Rydberg blockade on a king's graph with vacancies (18 atoms), at detuning Δ = 1

18 atoms sit on a square grid of spacing 1 (dots are empty):
  1  2  3  4  5
  6  7  8  9  .
 10 11 12 13 14
 15 16 17 18  .
A radius of 1.6 blockades 47 pairs. No such pair may be doubly excited. In units of half the Rabi frequency, H = −Σ σˣᵢ − Δk on the allowed configurations, where k counts excited atoms and Δ = 1. Bound the lowest energy E₀.

Bounds, including those on Hψ/ψ, ⟨k⟩ and the cliques' levels, are rounded outwards (lower ones down, upper ones up). Widths come from the printed bounds.

Keeping the blockade only inside the cliques {1,2,6,7}, {3,4,8,9}, {5}, {10,11,15,16}, {12,13,17,18}, {14} enlarges the space, which can only lower the energy. Each clique is then a superatom whose drive grows as √size, with lowest level −(1 + √(1 + 4×4))/2 > −2.562 and −(1 + √(1 + 4×1))/2 > −1.619, so E₀ ≥ −4×2.562 − 2×1.619 = −13.486.

Off-diagonal elements are ≤ 0, so E₀ ≥ min Hψ/ψ for any ψ > 0 (Barta). The N(k) configurations with k excitations leave at most F(k) atoms free to be excited. Take ψ = 0.77ᵏ. Then Hψ/ψ (last column) is lowest for an excited set that leaves the most free:
k | N | such a set | its free atoms | F | −k/0.77 − k − 0.77F ≥
0 | 1 | {} | {1…18} | 18 | −13.86
1 | 18 | {5} | {1,2,3,6,7,8,10…18} | 15 | −13.85
2 | 106 | {5,14} | {1,2,3,6,7,8,10,11,12,15,16,17} | 12 | −13.84
3 | 255 | {1,3,5} | {10…18} | 9 | −13.83
4 | 248 | {1,3,5,14} | {10,11,12,15,16,17} | 6 | −13.82
5 | 80 | {1,3,5,10,14} | {12,17} | 2 | −13.04
6 | 9 | {1,3,5,10,12,14} | {} | 0 | −13.8
So this ψ gives E₀ ≥ −13.86. From above, ψ = 0.75ᵏ weights the rows by N×0.5625ᵏ ≈ 1, 10.1, 33.5, 45.4, 24.8, 4.51, 0.285. The unrounded weights give ⟨k⟩ ≥ 2.815, so E₀ ≤ −(1 + 2/0.75)⟨k⟩ ≤ −10.32.

Now let ψ be any function of k. Barta gives E₀ ≥ −13.65 if every ratio r(k) = ψ(k+1)/ψ(k) has F(k)r(k) ≤ 13.65 − k − k/r(k−1). Rounding each down:
  r(0) = 13.65/18 → 0.75833
  r(1) = (13.65 − 1 − 1/0.75833)/15 → 0.75542
  r(2) = (13.65 − 2 − 2/0.75542)/12 → 0.7502
  r(3) = (13.65 − 3 − 3/0.7502)/9 → 0.739
  r(4) = (13.65 − 4 − 4/0.739)/6 → 0.70621
  r(5) = (13.65 − 5 − 5/0.70621)/2 → 0.78497
and finally 13.65 − 6 − 6/0.78497 ≈ 0.0064 ≥ 0. This is a tridiagonal eigenproblem with squared off-diagonals (k+1)F(k) = 18, 30, 36, 36, 30, 12. Rayleigh's upper bound replaces F(k) by its mean (k+1)N(k+1)/N(k), giving 18, 2²×106/18 ≈ 23.6, 3²×255/106 ≈ 21.7, 4²×248/255 ≈ 15.6, 5²×80/248 ≈ 8.06, 6²×9/80 ≈ 4.05.

Barta's and Rayleigh's bounds, each optimized separately, with parameters counted after symmetry and widths relative to the 5.202 that driving provably gains below −6:
  ψ(k), from the two tridiagonal eigenvalues (6 parameters): [−13.6498, −10.4144], 62%
  a factor per excited atom (18 parameters): [−12.6014, −11.1534], 28%
  × a function of k (23 parameters): [−12.1388, −11.1633], 19%
  × a factor per free atom (38 parameters, 0.2 s): [−11.4346, −11.1972], 4.6%
  × pair factors at distance 2 in the blockade graph (87 parameters, 0.6 s): [−11.3490, −11.1992], 2.9%
  eigenvector (all 717 configurations): [−11.2021, −11.2020]

Eigenvectors also give E₀ ≥ −10.3274 at Δ = 0.75 and −12.168 at 1.25. By concavity in Δ, the ground state's ⟨k⟩ lies between 4(11.202 − 10.3274) = 3.4984 and 4(12.168 − 11.202) = 3.864.